Lower bounds from smaller clusters, for a negative biexciton with hole masses 1.5 and 1 and electron masses 5, 3 and 1.5

Five point charges move in continuous three-dimensional space, with H = Σ pᵢ²/2mᵢ + Σᵢ<ⱼ qᵢqⱼ/rᵢⱼ and ħ = 1. Particles 1 to 5 have charges −1, −1, +1, −1, +1 and masses 5, 3, 1.5, 1.5, 1. E is the bottom of the spectrum, at zero total momentum. Labels such as 13 name groups of particles. Bound E by splitting H.

Bounds are rounded outwards (lower ones down, upper ones up). Gaps, and percentages of them, come from the printed numbers.

If H is split into pieces, E is at least the sum of their ground energies. An attraction −g/r with kinetic energy νk²/2, where the momentum k is conjugate to the separation, has the ground energy −g²/(2ν). An isolated pair has ν = 1/mᵢ + 1/mⱼ:
attracting pairs | g | ν | energy alone
13 | 1 | 13/15 | −15/26
15 | 1 | 1.2 | −5/12
23 | 1 | 1 | −0.5
25 | 1 | 4/3 | −0.375
34 | 1 | 4/3 | −0.375
45 | 1 | 5/3 | −0.3

Drop the repulsions (12, 14, 24, 35) and divide each particle's kinetic energy equally among its attractions. Rounded down, the pairs get ν₁₃ = 0.3222; ν₁₅ = 13/30; ν₂₃ = 7/18; ν₂₅ = 0.5; ν₃₄ = 5/9; ν₄₅ = 2/3, so E ≥ −½[1/0.3222 + 1/(13/30) + 1/(7/18) + 1/0.5 + 1/(5/9) + 1/(2/3)] ≥ −6.6414. Better, particle 1 gives 0.6 to 13 and 0.4 to 15; 2 gives 0.64 to 23 and 0.36 to 25; 3 gives 0.53 to 13, 0.4 to 23 and 0.07 to 34; 4 gives 0.65 to 34 and 0.35 to 45; 5 gives 0.4 to 15, 0.36 to 25 and 0.24 to 45. Then ν₁₃ = ν₄₅ = 0.4733; ν₁₅ = ν₂₃ = ν₂₅ = ν₃₄ = 0.48, and E ≥ −½[2 × 1/0.4733 + 4 × 1/0.48] ≥ −6.2795.

At zero total momentum p₁ can be eliminated, and any combination Σcₙpₙ with cⱼ − cᵢ = 1 (and c₁ = 0) is conjugate to the separation of i and j. A semidefinite program picks
k₁₃ = 0.459p₂ + p₃ + 0.459p₄ + 0.305p₅, ν₁₃ = 0.603
k₁₅ = 0.345p₂ + 0.224p₃ + 0.362p₄ + p₅, ν₁₅ = 0.704
k₂₃ = −0.544p₂ + 0.456p₃ + 0.004p₄ − 0.14p₅, ν₂₃ = 0.656
k₂₅ = −0.414p₂ − 0.101p₃ + 0.026p₄ + 0.586p₅, ν₂₅ = 0.744
k₃₄ = −0.003p₂ − 0.315p₃ + 0.685p₄ + 0.11p₅, ν₃₄ = 0.79
k₄₅ = 0.008p₂ − 0.077p₃ − 0.567p₄ + 0.433p₅, ν₄₅ = 0.855
To three decimals, Σνk² is 0.533p₂² + 0.866p₃² + 0.865p₄² + 1.198p₅² + 0.4p₂·p₃ + 0.4p₂·p₄ + 0.399p₂·p₅ + 0.4p₃·p₄ + 0.4p₃·p₅ + 0.4p₄·p₅, and twice the kinetic energy is 0.533p₂² + 0.867p₃² + 0.867p₄² + 1.2p₅² + 0.4p₂·p₃ + 0.4p₂·p₄ + 0.4p₂·p₅ + 0.4p₃·p₄ + 0.4p₃·p₅ + 0.4p₄·p₅. Unrounded, the latter minus the former is positive semidefinite. So E ≥ −½[1/0.603 + 1/0.704 + 1/0.656 + 1/0.744 + 1/0.79 + 1/0.855] ≥ −4.1914.

A triple can also keep part of a repulsion. Each takes a positive part of the kinetic form, which fixes its three ν (rounded here, with their shares of the isolated values; the rest of each is spent in triples that lack that pair). Its energy is at least inf (hφ)/φ for its Hamiltonian h and any φ > 0 (Barta). Here log φ is a polynomial of 255 terms in compactified distances, and Bernstein expansions verify the infimum. With optimized shares:
135: potential −0.23/r₁₃ − 0.27/r₁₅ + 0.31/r₃₅, with ν₁₃ = 0.1814 (21%), ν₁₅ = 0.2499 (21%), ν₃₅ = 0.0055 (0.33%). Its pair 13 alone would have −0.1458, and the triple is above −0.14694.
235: potential −0.31/r₂₃ − 0.35/r₂₅ + 0.4/r₃₅, with ν₂₃ = 0.2814 (28%), ν₂₅ = 0.3586 (27%), ν₃₅ = 0.0088 (0.53%). Its pair 25 alone would have −0.1708, and the triple is above −0.17223.
123: potential −0.43/r₁₃ − 0.46/r₂₃ + 0.54/r₁₂, with ν₁₃ = 0.3549 (41%), ν₂₃ = 0.4062 (41%), ν₁₂ = 0.0049 (0.92%). Its pair 13 alone would have −0.2605, and the triple is above −0.26206.
134: potential −0.34/r₁₃ − 0.47/r₃₄ + 0.51/r₁₄, with ν₁₃ = 0.2690 (31%), ν₃₄ = 0.5140 (39%), ν₁₄ = 0.0393 (4.5%). Its pair 13 alone would have −0.2149, and the triple is above −0.21784.
234: potential −0.23/r₂₃ − 0.3/r₃₄ + 0.48/r₂₄, with ν₂₃ = 0.1978 (20%), ν₃₄ = 0.3365 (25%), ν₂₄ = 0.0183 (1.8%). Its pair 23 alone would have −0.1337, and the triple is above −0.13417.
345: potential −0.23/r₃₄ − 0.24/r₄₅ + 0.29/r₃₅, with ν₃₄ = 0.3007 (23%), ν₄₅ = 0.3274 (20%), ν₃₅ = 0.0006 (0.036%). Its pair 34 alone would have −0.08796, and the triple is above −0.08835.
125: potential −0.37/r₁₅ − 0.38/r₂₅ + 0.46/r₁₂, with ν₁₅ = 0.3983 (33%), ν₂₅ = 0.4201 (32%), ν₁₂ = 0.0003 (0.056%). Its pair 15 alone would have −0.1719, and the triple is above −0.17503.
145: potential −0.36/r₁₅ − 0.44/r₄₅ + 0.49/r₁₄, with ν₁₅ = 0.3742 (31%), ν₄₅ = 0.5590 (34%), ν₁₄ = 0.0225 (2.6%). Its pair 45 alone would have −0.1732, and the triple is above −0.17458.
245: potential −0.27/r₂₅ − 0.32/r₄₅ + 0.52/r₂₄, with ν₂₅ = 0.2921 (22%), ν₄₅ = 0.4103 (25%), ν₂₄ = 0.0100 (1.0%). Its pair 25 alone would have −0.1248, and the triple is above −0.12511.
So E ≥ −0.14694 − 0.17223 − 0.26206 − 0.21784 − 0.13417 − 0.08835 − 0.17503 − 0.17458 − 0.12511 ≥ −1.4964.

From above, 300 correlated Gaussians give E ≤ −0.9787, in ball arithmetic. Relative to that energy:
pieces | E ≥ | gap | seconds
pairs, equal shares | −6.6414 | 579% | –
pairs, tuned shares | −6.2795 | 542% | –
pairs, mixed momenta | −4.1914 | 328% | 0.04
triples | −1.4964 | 53% | 180
Thus −1.4964 ≤ E ≤ −0.9787, from the row for triples. Triples close 84% of the gap that pairs leave.

The rest is uncertified. The triples' own trial energies add up to −1.4835, so up to about 2.5% of their gap comes from bounding them, and the rest from the splitting. With the repulsions dropped, the best triples would give about −4.04. In the Gaussian state the repulsion is 0.448 (12), 0.00473 (14), 0.00472 (24) and 0.415 (35), or 27% of the pairs' gap of 3.2127. Each triple's mean in that state exceeds its bound. The last column is the loss, relative to |E|, of the best splitting without that triple and its copies.
triple | mean | excess, over all copies | loss without it
135 | −0.11892 | 0.02802 | 9.7%
235 | −0.13252 | 0.03971 | 9.1%
123 | −0.23258 | 0.02948 | 25%
134 | −0.17916 | 0.03868 | 15%
234 | −0.08996 | 0.04421 | 11%
345 | 0.11891 | 0.20726 | 5.2%
125 | −0.12614 | 0.04889 | 16%
145 | −0.12056 | 0.05402 | 12%
245 | −0.09778 | 0.02733 | 10%

The relaxations' optimal ⟨1/r⟩, beside the Gaussian state's:
pairs | coupling | pairs' optimum | triples' optimum | Gaussians
12 | +1 | dropped | 0.093 | 0.448
13 | −1 | 1.66 | 0.69 | 0.930
14 | +1 | dropped | 0.016 | 0.00473
15 | −1 | 1.42 | 0.54 | 0.584
23 | −1 | 1.52 | 0.60 | 0.661
24 | +1 | dropped | not resolved | 0.00472
25 | −1 | 1.34 | 0.49 | 0.645
34 | −1 | 1.27 | 0.43 | 0.00473
35 | +1 | dropped | 0.040 | 0.415
45 | −1 | 1.17 | 0.36 | 0.00473